How much charge puts ClH¹⁷⁺'s 1sσ level at −128?

An electron in ℝ³ has H = −½Δ − λ(17/r_A + 1/r_B) in atomic units, with A and B fixed 0.25 apart. 1sσ is the lowest level with axial angular momentum 0. We enclose the coupling λ at which its energy is −128.

Bounds are rounded outwards (lower ones down, upper ones up), and the denominator ⟨P·WP⟩ is rounded down. Gaps come from the printed bounds.

Put ξ = (r_A+r_B)/0.25, η = (r_B−r_A)/0.25 and ψ = e^(−2ξ)P(ξ,η). Times 2r_Ar_B, the equation becomes LP = λWP, with W = 4.5ξ + 4η ≥ 0.5 and
LP = −(ξ²−1)(P_ξξ − 4P_ξ) − 2ξ(P_ξ − 2P) − (1−η²)(P_ηη − 4P) + 2ηP_η.
L is symmetric for the weight e^(−4ξ), under which ξ and η are independent, with ⟨ξ⟩ = 5/4, ⟨ξ²⟩ = 13/8, ⟨η²⟩ = 1/3, ⟨η⁴⟩ = 1/5, ⟨η⁶⟩ = 1/7, ⟨η⁸⟩ = 1/9, ⟨η¹⁰⟩ = 1/11 and ⟨η¹²⟩ = 1/13.

λ is the lowest eigenvalue of this problem, and Temple's bound needs a floor ρ under the second. The values of 1/λ are the eigenvalues of the attraction relative to −½Δ + 128. For one charge Z they are (1/16)Z times 1 (once), 1/2, 1/3, …, from hydrogen's levels at m = 0. By Weyl's inequality, the sum's second is at most A's second plus B's first. So 1/λ₂ ≤ (17/16)(1/2) + (1/16)(1), and ρ = 32/19 will do. Adding the two top ones already gives λ ≥ 8/9.

L acts as
L(1) = 4 + 4ξ − 4η²,
L(η) = 6η + 4ξη − 4η³,
L(η²) = −2 + 10η² + 4ξη² − 4η⁴,
L(η³) = −6η + 16η³ + 4ξη³ − 4η⁵,
L(η⁴) = −12η² + 24η⁴ + 4ξη⁴ − 4η⁶,
so P = 2 + 4η + 4η² + 3η³ + η⁴ has LP = 8ξ + 6η + 16ξη + 20η² + 16ξη² + 32η³ + 12ξη³ + 8η⁴ + 4ξη⁴ − 12η⁵ − 4η⁶ and WP = 9ξ + 8η + 18ξη + 16η² + 18ξη² + 16η³ + 13.5ξη³ + 12η⁴ + 4.5ξη⁴ + 4η⁵.
Then ⟨P·LP⟩/⟨P·WP⟩ ≈ 207.655/223.771, the mean, is between 0.9279 and 0.928, so λ ≤ 0.928. The residual f = LP − 0.93WP is
−0.37ξ − 1.44η − 0.74ξη + 5.12η² − 0.74ξη² + 17.12η³ − 0.555ξη³ − 3.16η⁴ − 0.185ξη⁴ − 15.72η⁵ − 4η⁶.
Averaged over η, f² is about 2.535 − 2.058ξ + 0.8901ξ², and its exact coefficients give ⟨f²⟩ ≤ 1.41. The variance is at most ⟨f²/W⟩/⟨P·WP⟩, and W ≥ 0.5 puts that under 1.41/(0.5×223.771) ≤ 0.0127. Temple's bound, mean − variance/(ρ − mean), is λ ≥ 0.9279 − 0.0127/(32/19 − 0.928) ≥ 0.911.

Goerisch's device recovers what W ≥ 0.5 wastes: for any polynomial w, ⟨f²/W⟩ ≤ 2⟨fw⟩ − ⟨Ww²⟩ + ⟨(f−Ww)²⟩/0.5. From 2.82 at w = 0, the best w of degrees (0,1) in ξ and η gives 2.71 (λ ≥ 0.9118), (1,2) gives 1.96 (λ ≥ 0.9163), (1,4) gives 0.591 (λ ≥ 0.9244), (2,6) gives 0.415 (λ ≥ 0.9254) and (4,8) gives 0.400 (λ ≥ 0.9255).

At w = 0, dropping any term but the 2 from 2 + 4η + 4η² + 3η³ + η⁴ leaves only λ ≤ 1.07 without 4η, only λ ≤ 1.03 without 4η², [0.191, 0.957] without 3η³ and [0.785, 0.933] without η⁴.

Lehmann's method maximizes Temple's bound over all P of given degrees in ξ and η, still with ρ = 32/19. The small w has the same degrees as P, and the large w, which the gap refers to, one more in ξ and two more in η. Each row raises whichever degree turns out to help more.
degrees | λ ≥ (small w) | λ ≥ (large w) | λ ≤ | gap/λ | time
(0,0) | none | none | 1.363 | – | 1 ms
(0,1) | 0.182 | 0.855 | 1.020 | 18% | 2 ms
(0,2) | 0.850 | 0.914 | 0.942 | 3.0% | 3 ms
(0,3) | 0.9142 | 0.9244 | 0.9287 | 0.46% | 4 ms
(0,4) | 0.92528 | 0.92699 | 0.92753 | 0.058% | 6 ms
(0,5) | 0.926784 | 0.927374 | 0.927455 | 0.0087% | 8 ms
(1,5) | 0.927341 | 0.927403 | 0.927433 | 0.0032% | 20 ms
(1,6) | 0.9274073 | 0.9274265 | 0.9274299 | 0.00037% | 30 ms
(2,6) | 0.9274255 | 0.9274283 | 0.9274296 | 0.00014% | 70 ms

By scaling, charges 17 and 1 at the distance 0.25λ have the energy (−128)/λ². By the virial theorem, distance times energy falls as they part, so ClH¹⁷⁺ at 0.25 has 1sσ below (−128)/0.92743 ≤ −138.0.